Raising a lower bound with T1 and T2 operators, a few at a time: one C=C bond of vinylborane with the three bonds at C1 each 16° out of plane

Vinylborane (C₂H₅B, SMILES C=CB, with its heavy atoms numbered from the left), with the three bonds at C1 each 16° out of plane. Bond lengths in Å: C1–C2 1.33. We keep 4 electrons in 4 atom-centred combinations of RHF/def2-SVP orbitals, and freeze the other 18. They are 1 = sp(C1→C2), 2 = sp(C2→C1), 3 = p(C1), 4 = p(C2).

Let a_p and b_p remove an up and a down electron from orbital p, and E_pq = a_p†a_q + b_p†b_q. Then H = Σ h_pq E_pq + ½ Σ (pq|rs) (E_pq E_rs − δ_qr E_ps) is defined by these rounded integrals, with h_pq = h_qp and (pq|rs) = (qp|rs) = (rs|pq). Any others are set to zero. That can drop small repulsion integrals, apart from their mean field, which we add to h. With that and the rounding, this H is only a model of the active space. Energies are in millihartree.
h11 = −1911, h22 = −1917, h33 = −1637, h44 = −1656, h12 = −665, h13 = 28, h14 = −1, h23 = −36, h24 = −2, h34 = −106
(11|11) = 836, (11|22) = 558, (11|33) = 601, (11|44) = 405, (22|22) = 853, (22|33) = 401, (22|44) = 617, (33|33) = 586, (33|44) = 327, (44|44) = 599
(12|12) = 17, (13|13) = 70, (14|14) = 3, (23|23) = 4, (24|24) = 72, (34|34) = 8
(11|12) = 27, (11|13) = −2, (11|14) = −3, (11|23) = 4, (11|34) = −19, (22|12) = 25, (22|13) = 2, (22|23) = 22, (22|34) = −19, (33|12) = 3, (33|13) = −16, (33|14) = −2, (33|23) = −5, (33|24) = −2, (33|34) = −23, (44|12) = 2, (44|23) = 14, (44|24) = 5, (44|34) = −20
(12|23) = 2, (12|34) = 6, (13|14) = 5, (13|23) = 3, (13|24) = 23, (14|23) = 3, (14|24) = 4, (23|24) = 5, (24|34) = 2

E₀ is the lowest energy of this finite-basis H for 4 electrons with total spin 0. ⟨H⟩ is linear in the moments γ_pq = ⟨E_pq⟩ and Γ(pq|rs) = ⟨E_pq E_rs⟩ − δ_qr γ_ps, the spin-free one- and two-electron reduced density matrices (RDMs). As H is real, we can take the state to be real, with γ_pq = γ_qp and Γ(pq|rs) = Γ(rs|pq) = Γ(qp|sr). Minimizing ⟨H⟩ over all values of the moments that meet a chosen set of necessary conditions is a semidefinite program, and gives a lower bound (the variational 2-RDM method, or bootstrap).

Our operators are the excitations E_pq, the triplet excitations M_pq = √6 b_p†a_q, the singlet pairs S_pq = b_q a_p + b_p a_q, the triplet pairs T_pq = √6 a_q a_p, the hole pairs S† and T†, and c_p = √2 a_p and c†. The square roots only clear fractions. Averaging a state over all directions of its spin leaves γ and Γ unchanged, so we always do so, for trial states too. Then γ and Γ determine the averages of our operators' products, through ⟨a_p†a_q⟩ = γ_pq/2, ⟨a_p†b_r†b_s a_q⟩ = [2Γ(pq|rs) + Γ(ps|rq)]/6 and ⟨a_p†a_r†a_s a_q⟩ = [Γ(pq|rs) − Γ(ps|rq)]/6, and the same with a and b exchanged.

The N-representability conditions that we impose are:
- Sum rules, two for the number of electrons and one for the total spin: Σ γ_pp = 4, Σ_r Γ(pq|rr) = 3γ_pq and Σ_r Γ(pr|rq) = 0.
- The square O†O has ⟨O†O⟩ ≥ 0 for every real combination O of the operators in a chosen basis, so that their moment matrix ⟨A†B⟩ is positive semidefinite. It has a block for each type of operator, and the constant 1 counts as type E. Complete blocks give the P (S, T), Q (S†, T†) and G (E, M) conditions.

For a cubic operator O, the three-body terms cancel in the anticommutator {O†, O} = O†O + OO†, which we take as its square. So ⟨{O†, O}⟩ ≥ 0 is one more condition on the same moments (Erdahl). Cubic operators in the basis get blocks of their own, with entries ⟨{A†, B}⟩. The blocks Ec and Ma hold the products E_pq c_r (spin 1/2) and M_pq a_r (spin 3/2), and if complete they give the T2 condition. Sc and Ta hold S_pq c_r (spin 1/2) and T_pq a_r (spin 3/2), and give T1. Not all are independent, as S_pq c_r + S_qr c_p + S_rp c_q = 0. As in the T2′ condition, block Ec can also take linear operators L′ and L″, through ⟨(O + L′)†(O + L′) + (O + L″)(O + L″)†⟩ ≥ 0. We still write this as ⟨{O†, O}⟩, counting L′ and L″ among O's terms and marking them, as in c1′ and c1″.

This H is small enough to diagonalize, so we do that first. To make a trial state, we take the main kets of the exact lowest state, and optimize and round their amplitudes. This trial state, which we don't normalize, gives an upper bound. In its kets, pq creates the singlet pair a_p†b_q† + a_q†b_p†, and pp creates a_p†b_p†.
ψ = 500|12 34⟩ + 435|11 34⟩ + 428|22 34⟩ + 375|22 33⟩ + 370|11 44⟩ + 345|12 33⟩ + 335|12 44⟩ + 255|11 33⟩ + 244|22 44⟩ + 33|13 24⟩ − 18|11 22⟩ − 18|33 44⟩ − 15|23 44⟩ − 13|13 44⟩ + 12|11 24⟩ + 10|11 23⟩ − 10|13 22⟩ − 10|14 22⟩ + 7|24 33⟩
Its energy is U ≈ −5650.473, and its correlation energy, counted from the determinant of its most occupied natural orbitals, is 46. The orbitals hold 1.01, 0.99, 1.01 and 0.99 electrons. By the gap we mean U minus the lower bound, and by a gain or loss a rise or fall of the lower bound. We also use E₀ to judge our progress and decide when to stop.

We start with every linear and quadratic operator in the basis. The bound is then −5651.400.

At each step we look for single operators or small groups that would rule out the current minimizer, and shortlist them, mainly by cheap estimates that use ψ. We try each candidate by solving again, and keep the one that raises the bound most per operator. Those that we show or work through are picked afterwards: the winner, and a sample that favours large gains and violations. Choices are made before rounding, and ties or very near ties are broken arbitrarily. Gains, losses and computed bounds follow from the rounded gaps, so a very small gain or loss shows as zero. Moments, matrix entries, weights and other diagnostics are each rounded from unrounded values, so they can disagree in the last digits, or show as zero when small. Numbers are computed in floating point unless they are called proved. Proved bounds are rounded outwards, and the windows between them come from the printed numbers, as do percentages. By the minimizer we mean the optimal moments, taken near their analytic centre if they aren't unique.

The dual solution is a certificate: it writes ⟨H⟩ as the bound plus nonnegative terms, such as weighted squares. A term's slack is its value in ψ, so the slacks add up to the gap and show where the bound, or ψ, falls short. In a tight certificate, an operator's square can therefore have a large weight only if the operator nearly annihilates ψ. A certificate's split into squares isn't unique, so squares that we quote in different places can come from different splits. If a square averages to −v at the minimizer, forcing it up to zero should raise the bound by about kv²/2, where k is its stiffness. A new operator often gains more than that, since it allows other squares too. One extra solve gives the stiffness of every square: 1/k = gᵀ(∇²Φ)⁻¹g, where g is the gradient of that average with respect to the independent moments, and Φ = −μ Σ log det is the interior-point solver's barrier, summed over the blocks and scalar inequalities, at the central path's point with μ = gap/200.

Step 1. The gap is 0.927. We try 23 candidates, and show 10.
(a) The minimizer has Γ(33|44) = 0.667 (0.661 in ψ) and Γ(34|43) = 0.664 (0.657 in ψ; coefficient 8 in ⟨H⟩, counting every term with this moment). For A = M31a4 and B = M32a3,
⟨{A†, A}⟩ = 3γ33 − 2Γ(11|33) + Γ(11|44) − Γ(13|31) − Γ(14|41) − 2Γ(33|44) − Γ(34|43) = 1.1770
⟨{A†, B}⟩ = Γ(12|43) − Γ(13|42) = 1.5040, ⟨{B†, B}⟩ = 3γ33 − Γ(22|33) − 2Γ(23|32) − 3Γ(33|33) = 1.9163
So O = A − 0.8B has ⟨{O†, O}⟩ = −0.0030, against 0.00025 in ψ.
Adding M31a4 and M32a3 would give the enlarged matrix the lowest eigenvalue −0.0021, whose eigenvector's square has stiffness 22000, which suggests a gain of 0.049. They gain 0.080, though neither helps alone.
(b) The minimizer has Γ(33|33) = 0.341 (0.348 in ψ). For A = S33c2 and B = S34c1,
⟨{A†, A}⟩ = 8 − 4γ22 − 8γ33 + 4Γ(22|33) + 4Γ(33|33) = 1.5694
⟨{A†, B}⟩ = 2Γ(12|43) = 2.0462, ⟨{B†, B}⟩ = 4 − 2γ11 − 2γ33 − 2γ44 + Γ(11|33) + Γ(11|44) + 2Γ(33|44) + 2Γ(34|43) = 2.6612
So O = A − 0.77B has ⟨{O†, O}⟩ = −0.0039, against 0.00072 in ψ.
Adding S33c2 and S34c1 would give eigenvalue −0.0024 and stiffness 9200, so we expect 0.026. They gain 0.155, though neither helps alone.
Gains from other candidates: E13c3, E23c4 and E24c3 → 0.058; M11a2 and M13a4 → 0.024; M31a2 and M33a4 → 0.053; M31a4, M41a3 and M42a4 → 0.151; M41a4 and M42a3 → 0.077; S33c2, S34c1 and S44c2 → 0.184; S33c2, S34c1 and S44c3 → 0.158; S34c2 and S44c1 → 0.124.
We keep S33c2 and S34c1. To see why S33c2 and S34c1 go together, note that S33c2|22 33⟩ = S34c1|12 34⟩. These kets have amplitudes 375 and 500 in ψ, so they cancel in S33c2 − 0.75 S34c1. Its square averages to 0.003 in ψ, against 1.6 for S33c2 alone. The new certificate has S34c1 in the square of S33c2 − 0.77 S34c1, with weight 62.

Step 2. The gap is 0.772. We try 28 candidates, and show 8.
The minimizer has Γ(44|44) = 0.315 (0.331 in ψ) and γ33 = 1.021 (1.009 in ψ). For A = S44c3 and B = S33c2,
⟨{A†, A}⟩ = 8 − 4γ33 − 8γ44 + 4Γ(33|44) + 4Γ(44|44) = 0.00166
⟨{A†, B}⟩ = −4Γ(24|34) = −0.0537, ⟨{B†, B}⟩ = 8 − 4γ22 − 8γ33 + 4Γ(22|33) + 4Γ(33|33) = 1.58
So O = A + 0.03B has ⟨{O†, O}⟩ = −0.00014, against 0.0021 in ψ.
Adding S44c3 would give eigenvalue −0.00028 and stiffness 13000, so we expect 0.001. It gains 0.003.
Other candidates:
add | lowest eigenvector of the enlarged matrix | eigenvalue −v | eigenvector's square in ψ | k | kv²/2 | gain
M21a2, M23a4 | 0.9 M23a4 + 0.4 M21a2 | −0.00095 | 0.00026 | 210000 | 0.095 | 0.078
S12c4 | 0.8 S33c2 − 0.6 S34c1 − 0.007 S12c4 | −0.00011 | 0.00032 | 1200000 | 0.007 | 0.010
S22c3 | 0.8 S33c2 − 0.6 S34c1 − 0.009 S22c3 | −0.00016 | 0.00030 | 790000 | 0.010 | 0.013
S23c1 | 0.8 S33c2 − 0.6 S34c1 − 0.012 S23c1 | −0.00010 | 0.00034 | 950000 | 0.005 | 0.008
S24c3 | 0.8 S33c2 − 0.6 S34c1 + 0.04 S24c3 | −0.0012 | 0.0011 | 18000 | 0.013 | 0.026
S24c3, S33c1 | 0.7 S33c2 − 0.6 S34c1 + 0.3 S24c3 + 0.2 S33c1 | −0.0029 | 0.0020 | 1200 | 0.005 | 0.026
S34c2 | 0.8 S33c2 − 0.6 S34c1 − 0.02 S34c2 | −0.0011 | 0.0010 | 21000 | 0.013 | 0.026
We keep M21a2 and M23a4.

Step 3. The gap is 0.694. We try 50 candidates, and show 10.
Terms with most slack, taking at most one from each block: the square of E22 + 0.8 E44 − 0.63 E21 − 1.3 + … with weight 267 has 0.23.
(a) The minimizer has Γ(44|44) = 0.315 (0.331 in ψ) and γ33 = 1.021 (1.009 in ψ). For A = S44c3 and B = S33c2,
⟨{A†, A}⟩ = 8 − 4γ33 − 8γ44 + 4Γ(33|44) + 4Γ(44|44) = 0.00216
⟨{A†, B}⟩ = −4Γ(24|34) = −0.0600, ⟨{B†, B}⟩ = 8 − 4γ22 − 8γ33 + 4Γ(22|33) + 4Γ(33|33) = 1.581
So O = A + 0.04B has ⟨{O†, O}⟩ = −0.00011, against 0.0021 in ψ.
Adding S44c3 would give eigenvalue −0.00052 and stiffness 7200, so we expect 0.001. It gains 0.000.
(b) The minimizer has γ33 = 1.021 (1.009 in ψ) and γ22 = 1.001 (0.995 in ψ). For A = S11c2, B = S33c2 and C = S34c1,
⟨{A†, A}⟩ = 8 − 8γ11 − 4γ22 + 4Γ(11|11) + 4Γ(11|22) = 0.0017
⟨{A†, B}⟩ = 4Γ(13|13) = −0.0298, ⟨{B†, B}⟩ = 8 − 4γ22 − 8γ33 + 4Γ(22|33) + 4Γ(33|33) = 1.5813
⟨{A†, C}⟩ = −2Γ(13|24) − 2Γ(14|23) = −0.0334, ⟨{B†, C}⟩ = 2Γ(12|43) = 2.0476, ⟨{C†, C}⟩ = 4 − 2γ11 − 2γ33 − 2γ44 + Γ(11|33) + Γ(11|44) + 2Γ(33|44) + 2Γ(34|43) = 2.651
So O = A + B − 0.74C has ⟨{O†, O}⟩ = −0.0059, against 0.0056 in ψ.
Adding S11c2 would give eigenvalue −0.0026 and stiffness 10000, so we expect 0.034. It gains 0.034.
(c) The minimizer has γ33 = 1.021 (1.009 in ψ) and γ22 = 1.001 (0.995 in ψ). For A = S33c2, B = S34c1 and C = S44c2,
⟨{A†, A}⟩ = 8 − 4γ22 − 8γ33 + 4Γ(22|33) + 4Γ(33|33) = 1.581
⟨{A†, B}⟩ = 2Γ(12|43) = 2.048, ⟨{B†, B}⟩ = 4 − 2γ11 − 2γ33 − 2γ44 + Γ(11|33) + Γ(11|44) + 2Γ(33|44) + 2Γ(34|43) = 2.651
⟨{A†, C}⟩ = 4Γ(34|34) = 1.318, ⟨{B†, C}⟩ = 2Γ(12|34) = 1.674, ⟨{C†, C}⟩ = 8 − 4γ22 − 8γ44 + 4Γ(22|44) + 4Γ(44|44) = 1.108
So O = A − 0.5B − 0.47C has ⟨{O†, O}⟩ = −0.012, against 0.010 in ψ.
Adding S44c2 would give eigenvalue −0.0088 and stiffness 500, so we expect 0.019. It gains 0.059.
Gains from other candidates: M32a4 and M41a4 → 0.068; S13c4 → 0.002; S14c3, S24c3 and S44c2 → 0.095; S33c1 → 0.015; S33c4 → 0.008; S34c2 → 0.022; S44c1 → 0.022.
We keep S44c2, which takes three electrons from sp(C2→C1) and p(C2). The new certificate has S44c2 in the square of S33c2 − 0.72 S34c1 − 0.08 S44c2, with weight 55.

Step 4. The gap is 0.635. We try 49 candidates, and show 12.
Slack in each block or other part of the certificate, leaving out any that rounds to zero: E 0.47, M 0.03, S 0.02, S† 0.03, T 0.01, T† 0.02, Ma 0.03, Sc 0.03.
(a) The minimizer has γ33 = 1.024 (1.009 in ψ) and Γ(44|44) = 0.312 (0.331 in ψ). For A = S44c3, B = S33c2 and C = S34c1,
⟨{A†, A}⟩ = 8 − 4γ33 − 8γ44 + 4Γ(33|44) + 4Γ(44|44) = 0.00276
⟨{A†, B}⟩ = −4Γ(24|34) = −0.06175, ⟨{B†, B}⟩ = 8 − 4γ22 − 8γ33 + 4Γ(22|33) + 4Γ(33|33) = 1.5814
⟨{A†, C}⟩ = 2γ14 + 2Γ(13|34) − 2Γ(14|44) = −0.08086, ⟨{B†, C}⟩ = 2Γ(12|43) = 2.04738, ⟨{C†, C}⟩ = 4 − 2γ11 − 2γ33 − 2γ44 + Γ(11|33) + Γ(11|44) + 2Γ(33|44) + 2Γ(34|43) = 2.6511
So O = A − 0.86B + 0.7C has ⟨{O†, O}⟩ = −0.00064, against 0.0030 in ψ.
Adding S44c3 would give eigenvalue −0.00045 and stiffness 7800, so we expect 0.001. It gains 0.001.
(b) The minimizer has Γ(22|33) = 1.085 (1.063 in ψ). For A = M23a4, B = M21a2 and C = M31a3,
⟨{A†, A}⟩ = 3γ22 − 2Γ(22|33) − 2Γ(22|44) − Γ(23|32) − Γ(24|42) + Γ(33|44) − Γ(34|43) = 0.00164
⟨{A†, B}⟩ = Γ(13|24) − Γ(14|23) = −0.00285, ⟨{B†, B}⟩ = 3γ22 − Γ(11|22) − 2Γ(12|21) − 3Γ(22|22) = 0.00493
⟨{A†, C}⟩ = Γ(13|24) + 2Γ(14|23) = 0.027, ⟨{B†, C}⟩ = −Γ(22|33) − 2Γ(23|32) = −0.080, ⟨{C†, C}⟩ = 3γ33 − Γ(11|33) − 2Γ(13|31) − 3Γ(33|33) = 2.07
So O = A + 0.9B + 0.02C has ⟨{O†, O}⟩ = −0.00047, against 0.00061 in ψ.
Adding M31a3 would give eigenvalue −0.00026 and stiffness 620000, so we expect 0.021. It gains 0.028.
Gains from other candidates: M12a4 and M41a4 → 0.055; M21a4 → 0.014; S11c2 → 0.008; S12c4 → 0.004; S14c3 → 0.006; S22c3 → 0.004; S22c4 → 0.010; S24c3 → 0.030; S34c2 → 0.029; S44c1 → 0.029.
We keep S24c3, which takes three electrons from sp(C2→C1), p(C1) and p(C2).

Step 5. The gap is 0.605. We try 47 candidates, and show 10.
(a) The minimizer has Γ(13|24) = 0.007 (0.012 in ψ; coefficient 46 in ⟨H⟩) and Γ(12|21) = 0.550 (0.546 in ψ; coefficient 17 in ⟨H⟩). For A = M23a4, B = M21a2 and C = M31a3,
⟨{A†, A}⟩ = 3γ22 − 2Γ(22|33) − 2Γ(22|44) − Γ(23|32) − Γ(24|42) + Γ(33|44) − Γ(34|43) = 0.00163
⟨{A†, B}⟩ = Γ(13|24) − Γ(14|23) = −0.00281, ⟨{B†, B}⟩ = 3γ22 − Γ(11|22) − 2Γ(12|21) − 3Γ(22|22) = 0.00484
⟨{A†, C}⟩ = Γ(13|24) + 2Γ(14|23) = 0.026, ⟨{B†, C}⟩ = −Γ(22|33) − 2Γ(23|32) = −0.081, ⟨{C†, C}⟩ = 3γ33 − Γ(11|33) − 2Γ(13|31) − 3Γ(33|33) = 2.07
So O = A + 0.9B + 0.02C has ⟨{O†, O}⟩ = −0.00056, against 0.00061 in ψ.
Adding M31a3 would give eigenvalue −0.00030 and stiffness 500000, so we expect 0.023. It gains 0.031.
(b) The minimizer has Γ(12|21) = 0.550 (0.546 in ψ; coefficient 17 in ⟨H⟩). For A = S13c2, B = S23c1, C = S22c4 and D = S24c3,
⟨{A†, A}⟩ = 4 − 2γ11 − 2γ22 − 2γ33 + Γ(11|22) + 2Γ(11|33) + 2Γ(13|31) + Γ(22|33) = 0.4779
⟨{A†, B}⟩ = −2 + γ11 + γ22 + γ33 − Γ(11|33) + Γ(12|21) − Γ(13|31) − Γ(22|33) − Γ(23|32) = 0.5475, ⟨{B†, B}⟩ = 4 − 2γ11 − 2γ22 − 2γ33 + Γ(11|22) + Γ(11|33) + 2Γ(22|33) + 2Γ(23|32) = 0.6340
⟨{A†, C}⟩ = −2Γ(12|34) − 2Γ(14|32) = −0.796, ⟨{B†, C}⟩ = 2Γ(14|32) = −0.875, ⟨{C†, C}⟩ = 8 − 8γ22 − 4γ44 + 4Γ(22|22) + 4Γ(22|44) = 1.55
⟨{A†, D}⟩ = γ14 − Γ(12|24) − Γ(13|34) − Γ(14|22) − Γ(14|33) = 0.013, ⟨{B†, D}⟩ = γ14 − Γ(12|24) + Γ(13|34) − Γ(14|22) = −0.049, ⟨{C†, D}⟩ = 2γ23 − 2Γ(22|23) + 2Γ(24|43) = 0.04, ⟨{D†, D}⟩ = 4 − 2γ22 − 2γ33 − 2γ44 + Γ(22|33) + 2Γ(22|44) + 2Γ(24|42) + Γ(33|44) = 0.59
So O = A − 0.7B + 0.1C − 0.1D has ⟨{O†, O}⟩ = −0.0035, against 0.0013 in ψ.
Adding S13c2, S22c4 and S23c1 would give eigenvalue −0.0030 and stiffness 18000, so we expect 0.081. They gain 0.065, and separately they gain 0.013, 0.008 and 0.011.
Gains from other candidates: M11a3 → 0.008; M21a3 → 0.021; M31a2 → 0.001; M41a4 → 0.031; M42a3 → 0.027; S11c4, S13c2 and S23c1 → 0.069; S12c3 → 0.012; S24c1 → 0.003.
We keep M31a3, which takes two electrons from sp(C1→C2) and p(C1) and puts one into p(C1). The new certificate has M31a3 in the square of M23a4 + 0.66 M21a2 + 0.009 M31a3, with weight 139, and its cross terms with M31a3 supply 4.9 of the coefficient 6 of Γ(14|23) in ⟨H⟩.

Step 6. The gap is 0.574. We try 43 candidates, and show 5.
The off-diagonal moments that lower the minimizer's energy most, relative to ψ, are γ23 = 0.012 (0.004 in ψ; coefficient −72 in ⟨H⟩), Γ(13|24) = 0.0092 (0.0118 in ψ; coefficient 46 in ⟨H⟩), Γ(23|33) = 0.010 (0.003 in ψ; coefficient −10 in ⟨H⟩) and Γ(24|42) = −0.4997 (−0.4987 in ψ; coefficient 72 in ⟨H⟩).
Gains from some candidates: M11a4, M33a4 and M42a3 → 0.060; M22a4, M33a4 and M42a3 → 0.060; S11c2 → 0.007; S13c2 → 0.019; S14c3 → 0.009.
A larger group can help where its members can't. So when progress is slow, we may also add many of a block's operators at once, and repeatedly drop those that the certificate needs least. Of the groups along the way that are small enough for one step (never over 14) and keep over 15% of the gain that the pruning starts with, we take the one that gains most per operator. Blocks that are hardly violated or lack fewer than four operators are left out. A dash means that the operators added gain too little to be worth pruning, or that pruning left no such group. In block Ec the pruning starts from only 64 of the missing operators.
block | lowest eigenvalue if complete | missing operators | gain from all | group left by pruning | its gain | per operator
Ec | −0.0036 | 72 | 0.569 | E11c3, E12c3, E13c2, E21c3, E22c3, E23c1, E31c2, E31c3, E32c1, E32c4, E33c4, E42c2, c1′, c4′ | 0.092 | 0.0066
Ma | −0.0038 | 21 | 0.341 | M11a4, M12a3, M12a4, M21a4, M22a3, M32a4, M33a4, M42a3, M43a4 | 0.264 | 0.029
Sc | −0.0045 | 20 | 0.341 | S11c2, S11c4, S14c2, S14c3, S22c1, S23c4, S33c1, S44c1 | 0.289 | 0.036
We keep S11c2, S11c4, S14c2, S14c3, S22c1, S23c4, S33c1 and S44c1.

Step 7. The gap is 0.285. We try 22 candidates.
Terms with most slack: the square of E22 + 0.57 E12 − 0.57 E21 − 1.19 + … with weight 390 has 0.15; the square of S13† + 0.99 S24† + 0.86 S14† + 0.86 S23† + … with weight 81 has 0.05.
As a check, we then solve for each operator not yet in block Ma, with these gains: M11a2 → 0.000; M11a3 → 0.000; M11a4 → 0.000; M12a3 → 0.000; M12a4 → 0.000; M13a4 → 0.000; M21a3 → 0.000; M21a4 → 0.000; M22a3 → 0.000; M22a4 → 0.000; M31a2 → 0.004; M31a4 → 0.000; M32a3 → 0.000; M32a4 → 0.000; M33a4 → 0.003; M41a2 → 0.000; M41a3 → 0.000; M41a4 → 0.000; M42a3 → 0.000; M42a4 → 0.000; M43a4 → 0.000.
And for each not yet in block Sc: S11c3 → 0.021; S12c3 → 0.020; S12c4 → 0.010; S13c2 → 0.011; S13c4 → 0.000; S22c3 → 0.018; S22c4 → 0.022; S23c1 → 0.025; S24c1 → 0.010; S33c4 → 0.021; S34c2 → 0.000; S44c3 → 0.009.
The best of these is also the best of our candidates. We keep S23c1, which takes three electrons from sp(C1→C2), sp(C2→C1) and p(C1).

Step 8. The gap is 0.260. We try 16 candidates, and show 8.
Slack by part: E 0.160, M 0.003, S 0.038, S† 0.054, Sc 0.005.
add | eigenvector | −v | in ψ | k | kv²/2 | gain
S11c3 | 0.6 S33c2 + 0.4 S14c3 − 0.4 S22c1 − 0.03 S11c3 + … | −0.00016 | 0.000027 | 250000 | 0.003 | 0.005
S12c4 | 0.7 S22c1 + 0.5 S14c2 + 0.3 S12c4 − 0.2 S24c3 + … | −0.00072 | 0.000077 | 30000 | 0.008 | 0.009
S13c2 | 0.6 S13c2 + 0.5 S11c2 − 0.4 S33c2 − 0.3 S23c1 + … | −0.0016 | 0.00004 | 7800 | 0.010 | 0.009
S22c3 | 0.6 S22c1 − 0.5 S24c3 − 0.4 S11c2 + 0.04 S22c3 + … | −0.00016 | 0.000025 | 370000 | 0.005 | 0.006
S22c4 | 0.5 S11c4 − 0.5 S11c2 − 0.3 S22c4 + 0.3 S23c1 + … | −0.0014 | 0.00003 | 16000 | 0.016 | 0.011
S24c1 | 0.8 S22c1 − 0.4 S24c1 + 0.3 S14c2 − 0.3 S24c3 + … | −0.00094 | 0.00020 | 14000 | 0.006 | 0.009
S33c4 | 0.7 S33c4 + 0.5 S14c3 − 0.2 S44c1 − 0.2 S23c4 + … | −0.0012 | 0.00011 | 16000 | 0.012 | 0.010
S44c3 | 0.6 S44c3 + 0.6 S24c3 − 0.3 S33c2 − 0.3 S14c3 + … | −0.0010 | 0.00015 | 9500 | 0.005 | 0.010
We keep S22c4, which takes three electrons from sp(C2→C1) and p(C2). Note that (S22c4)†|11 34⟩ = (S11c4)†|22 34⟩. These kets have amplitudes 435 and 428 in ψ, so they cancel in the adjoint of S22c4 − S11c4. Its square averages to 0.10 in ψ, against 1.6 for S22c4 alone. The new certificate has S22c4 in the square of S23c4 − 0.88 S24c3 − 0.88 S11c2 + 0.52 S11c4 − 0.39 S22c4 + …, with weight 4.5.

Step 9. The gap is 0.249. We try 18 candidates, and show 6.
Gains from some candidates: M22a3, M42a3 and M43a4 → 0.001; M41a2, M42a3 and M43a4 → 0.001; S11c3 → 0.004; S12c3 → 0.005; S13c2 → 0.005; S24c1 → 0.004.
We again add many operators at once and prune them. In block Ec the pruning starts from only 64 of the missing operators.
block | lowest eigenvalue if complete | missing operators | gain from all | group left by pruning | its gain | per operator
Ec | −0.0018 | 72 | 0.244 | – | – | –
Ma | −0.00074 | 21 | 0.016 | M11a2, M11a4, M12a3, M12a4, M21a3, M21a4, M22a3, M31a4, M32a4, M33a4, M41a3, M43a4 | 0.014 | 0.0012
Sc | −0.00084 | 10 | 0.016 | S13c2, S22c3 | 0.013 | 0.0065
We keep S13c2 and S22c3.

With 19 operators added, the bound is −5650.709 and the gap is 0.236. We stop here, after trying two more steps and undoing them, because they gain little per operator. The first one's best candidate, S33c4, would gain only 0.002. Adding many operators at once and pruning them gives no better small group.

To judge what completing one block would gain, we can add up kv²/2 over the negative eigenvectors that it would have at the last minimizer:
block | lowest eigenvalue | Σ kv²/2 | gain
Ec | −0.0017 | 0.27 | 0.231
Ma | −0.00020 | 0.002 | 0.003
Sc | −0.00022 | 0.002 | 0.003
Ta | 0 | 0 | 0.000
Completing every cubic block would leave a gap of 0.005.

The sum-of-squares certificate for the conditions that we chose, rounded to rational numbers and verified in exact arithmetic, proves E₀ ≥ −5650.710. These are some of its main squares:
weight | operator | slack
319 | E22 + 0.61 E12 − 0.61 E21 − 1.15 + … | 0.145
184 | S12 − 0.56 S22 − 0.55 S11 − 0.08 S13 + … | 0.024
97 | S12† + 0.57 S11† + 0.55 S22† + 0.21 S34† + … | 0.010
131 | S14c3 + 0.55 S33c2 + 0.24 S34c1 − 0.23 S44c2 + … | 0.003
78 | S13c2 + 0.54 S11c4 − 0.31 S23c1 − 0.27 S22c4 + … | 0.001
63 | S24c3 − 0.43 S23c4 + 0.27 S33c1 − 0.1 S11c4 + … | 0.0004
Note that S14c3|12 34⟩ = −0.5 S33c2|22 33⟩ and S14c3|13 24⟩ = −0.5 S33c2|22 33⟩. In ψ, |12 34⟩, |13 24⟩ and |22 33⟩ have amplitudes 500, 33 and 375, so they cancel in S14c3 + 0.71 S33c2. Its square averages to 0.0055 in ψ, against 0.74 for S14c3 alone.
Note that S13c2|12 34⟩ = −0.5 S11c4|11 44⟩ and S13c2|13 24⟩ = S11c4|11 44⟩. In ψ, |12 34⟩, |13 24⟩ and |11 44⟩ have amplitudes 500, 33 and 370, so they cancel in S13c2 + 0.59 S11c4. Its square averages to 0.045 in ψ, against 0.48 for S13c2 alone.
Note that (S24c3)†|12 34⟩ = (S23c4)†|12 34⟩ and (S24c3)†|13 24⟩ = −2 (S23c4)†|12 34⟩. In ψ, |12 34⟩ and |13 24⟩ have amplitudes 500 and 33, so they cancel in the adjoint of S24c3 − 0.87 S23c4. Its square averages to 0.0095 in ψ, against 0.59 for S24c3 alone.

With the trial state, we have proved −5650.710 ≤ E₀ ≤ −5650.473, a window of 0.237, or 0.52% of ψ's correlation energy. Our earlier diagonalization gave E₀ ≈ −5650.478, so the lower bound is off by 0.232 and the upper by 0.005.